Weighted clusters for the spin-1 bilinear-biquadratic model on the stacked star lattice, J = (1, 1, 1), b = 0.2

Spins 1 sit on the infinite stacked star lattice (identical layers directly above each other). Its 3D cell has six sites (A1 to A6), and A6(0,−1,0) is A6 shifted by (0,−1,0) cells. Each cell's 15 bonds form three symmetry classes:
class 1, J₁ = 1: A1–A2, A1–A3, A2–A3, A4–A5, A4–A6, A5–A6 (in a layer, making triangles)
class 2, J₂ = 1: A1–A6(0,−1,0), A2–A4, A3–A5(−1,0,0) (in a layer, making dimers)
class 3, J₃ = 1: A1–A1(0,0,1), A2–A2(0,0,1), A3–A3(0,0,1), A4–A4(0,0,1), A5–A5(0,0,1), A6–A6(0,0,1) (between layers, making chains)
H = Σ J [Sᵢ·Sⱼ + b (Sᵢ·Sⱼ)²] counts each bond once, with b = 0.2 and ħ = 1. Bound the ground-state energy per site, e.

Bounds are rounded outwards (lower ones down, upper ones up), and a tiny safety margin can shift even round values. Unless stated otherwise, gaps and percentages come from the printed numbers.

Let c₁, c₂, c₃ be the means of ⟨S·S⟩ over each class and q₁, q₂, q₃ those of ⟨(S·S)²⟩ over each class. Then e = c₁ + 0.5 c₂ + c₃ + 0.2 q₁ + 0.1 q₂ + 0.2 q₃. One bond has S·S = −2, −1, 1 at total spin 0, 1, 2, with levels −1.2, −0.8, 1.2. Term by term, e ≥ −(5/2) × 1.2 = −3.0000.

Any state bounds e from above. These repeat a unit along the given cell vectors, perhaps with commuting or disjoint gates on top, so that interval arithmetic can evaluate them on the infinite lattice.
optimized unit | repeated by | e ≤
twelve unentangled spins | (1,0,0) (0,1,0) (0,0,2) | −1.0881
one 10-site, one 8-site and one 6-site cluster | (1,0,0) (1,−2,0) (0,0,2) | −1.2329
two 9-site and one 6-site cluster joined by six 3-site and three 2-site gates | (1,0,0) (0,1,2) (0,0,4) | −1.3123

For Anderson's cluster bound, spread one cell's total couplings, 6 for c₁, 3 for c₂, 6 for c₃, 1.2 for q₁, 0.6 for q₂ and 1.2 for q₃, over the matching terms in a cluster, to make an operator W. Averaged over its symmetry copies, ⟨W⟩ = 6e in the ground state, so e ≥ λ/6 for its lowest eigenvalue λ. The weights can be tuned, and other terms added with weights that cancel over equivalent places, since neither changes that average. These are five of 28 clusters tried with tuned weights, each the best trade-off of bound and simplicity in its size range, except IV, picked as a weaker contrast:
I, A1 with its five neighbours: A1, A6(0,−1,0), A2, A3, A1(0,0,1), A1(0,0,−1)
II, a class-1 bond with five of its seven neighbours: A1, A2, A3, A6(0,−1,0), A2(0,0,1), A2(0,0,−1), A4
III, A1 with its five neighbours and two further sites: A1, A2, A3, A6(0,−1,0), A1(0,0,1), A1(0,0,−1), A2(0,0,1), A2(0,0,−1)
IV, a class-2 bond with six of its eight neighbours: A1, A6(0,−1,0), A1(0,0,1), A1(0,0,−1), A6(0,−1,1), A6(0,−1,−1), A2, A4(0,−1,0)
V, a class-2 bond with its eight neighbours: A1, A6(0,−1,0), A1(0,0,1), A1(0,0,−1), A6(0,−1,1), A6(0,−1,−1), A2, A3, A4(0,−1,0), A5(0,−1,0)

The table has certified lower bounds on e, with the number of free weights in brackets. The gap is from a row's best bound to the best trial state's energy, relative to 1.9790, that state's depth below the infinite-temperature energy 2/3.
cluster | sites | bonds by class | equal weights | tuned weights | added pair terms | added four-site terms | gap | seconds
I | 6 | 3+1+2 | −1.6871 | −1.5415 (2) | none free | none free | 12% | 0.3
II | 7 | 3+2+2 | −1.6772 | −1.5415 (6) | −1.5342 (14) | −1.5303 (30) | 11% | 0.8
III | 8 | 5+1+4 | −1.7959 | −1.5376 (8) | −1.5250 (18) | −1.5191 (52) | 10% | 6
IV | 8 | 2+3+4 | −2.1330 | −2.0287 (2) | none free | none free | 36% | 0.6
V | 10 | 6+3+4 | −1.7499 | −1.5352 (4) | none free | not run | 11% | 5
On III, tuned weights close 53% of the gap from −1.7959, added pair terms 2.6% and added four-site terms 1.2%. The 7 sites of II beat the 8 of IV by 0.4984.

Number the sites of III from 1 to 8. Each row's terms share its weight evenly.
for | terms | equal weight | mean in a ground state of that W | tuned weight
c₁ | 1–2 | 1.2 | −0.700 | 2.54
c₁ | 1–3 | 1.2 | −0.202 | 2.39
c₁ | 2–3 | 1.2 | −0.963 | 0.82
c₁ | 5–7, 6–8 | 2.4 | −1.513 | 0.25
c₂ | 1–4 | 3 | −1.455 | 3
c₃ | 1–5, 1–6 | 3 | −1.097 | 5.52
c₃ | 2–7, 2–8 | 3 | −1.182 | 0.48
q₁ | 1–2 | 0.24 | 1.696 | 0.75
q₁ | 1–3 | 0.24 | 1.168 | 0.62
q₁ | 2–3 | 0.24 | 1.501 | −0.47
q₁ | 5–7, 6–8 | 0.48 | 2.647 | 0.3
q₂ | 1–4 | 0.6 | 2.518 | 0.6
q₃ | 1–5, 1–6 | 0.6 | 2.027 | 0.94
q₃ | 2–7, 2–8 | 0.6 | 2.089 | 0.26
Equal weights let c₁ be −1.513 on 5–7 but −0.202 on the equivalent 1–3. Tuning gives these two terms the weights 0.13 and 2.4, and both means become −0.660 in a mixture of the tuned W's lowest states. For total Sᶻ = 0, 1, 2, 3, 4, W's lowest levels are −9.2272, −9.2272, −9.2272, −9.2257, −9.2245, and no other sector goes below the least of them. With these rounded weights, interval Cholesky factorization proves W ≥ −9.2272, so e ≥ −1.5379. The table's −1.5376 comes from a separate certificate, with the weights tuned to seven decimals.

That optimum still tells apart operators that the lattice makes equivalent. Added terms equalize the sets (a), (b) and (c) in turn, each the best of up to four tried, using seven of the ten further free weights.
set | added terms | mean just before its turn | weight
(a) | S·S on 1–7, 1–8 | 0.504 | −0.77
(a) | S·S on 2–5, 2–6 | 0.523 | 0.98
(a) | S·S on 3–5, 3–6 | 0.533 | 0.83
(a) | S·S on 3–7, 3–8 | 0.415 | −1.04
(b) | (S·S)² on 1–7, 1–8 | 1.060 | 0.91
(b) | (S·S)² on 2–5, 2–6 | 1.030 | −0.35
(b) | (S·S)² on 3–5, 3–6 | 1.033 | −0.18
(b) | (S·S)² on 3–7, 3–8 | 1.034 | −0.38
(c) | (S·S)² on 5–6 | 1.005 | −0.78
(c) | (S·S)² on 7–8 | 1.024 | 0.78
The 14 earlier weights are now 2.45, 2.84, 0.4, 0.31, 3, 5.49, 0.51, 0.65, 0.39, −0.17, 0.33, 0.6, 0.82, 0.38. With this rounding, W ≥ −9.1526, so e ≥ −1.5255, a gain of 0.0124. With unrounded weights, the three steps bring 74%, 18% and 8% of the gain. The table's −1.5250 comes from a separate certificate, with all 18 free weights tuned to seven decimals.

The best lower bound is the table's entry for III with added four-site terms, whose certificate isn't printed. So −1.5191 ≤ e ≤ −1.3123, which is 0.2242 to 0.4310 below the unentangled state's −1.0881.
uncertified mean | optimum of cluster III | best trial state | difference × coefficient in e
c₁ | −0.6574 | −0.6092 | 0.0482
c₂ | −1.2295 | −1.0869 | 0.0713
c₃ | −1.2162 | −1.0960 | 0.1202
q₁ | 1.5527 | 1.5617 | 0.0018
q₂ | 2.2002 | 2.0707 | −0.0130
q₃ | 2.1941 | 2.0845 | −0.0219
The last column adds up to 0.2066, which differs from cluster III's gap of 0.2068 owing to rounding.

Retuning cluster III, without added terms, at other values of b gives these bounds, beside some of its uncertified means:
b | e ≥ | q₁ | q₂ | q₃
−0.4 | −4.6473 | 1.75 | 2.46 | 2.42
−0.2 | −3.5772 | 1.70 | 2.41 | 2.38
0 | −2.5366 | 1.63 | 2.32 | 2.32
0.4 | −0.5975 | 1.46 | 2.02 | 2.02
0.6 | 0.2225 | 1.29 | 1.52 | 1.56
1 | 1.4999 | 1.14 | 1.12 | 1.16
Used as a trial state at another b, the original ground state has energy e + (q₁ + 0.5 q₂ + q₃)(b − 0.2), which can't be below that row's bound. Since e ≤ −1.3123, b = 0.6 gives q₁ + 0.5 q₂ + q₃ ≥ (0.2225 + 1.3123)/0.4 ≥ 3.837 and b = −0.4 gives q₁ + 0.5 q₂ + q₃ ≤ (−4.6473 + 1.3123)/(−0.6) ≤ 5.559.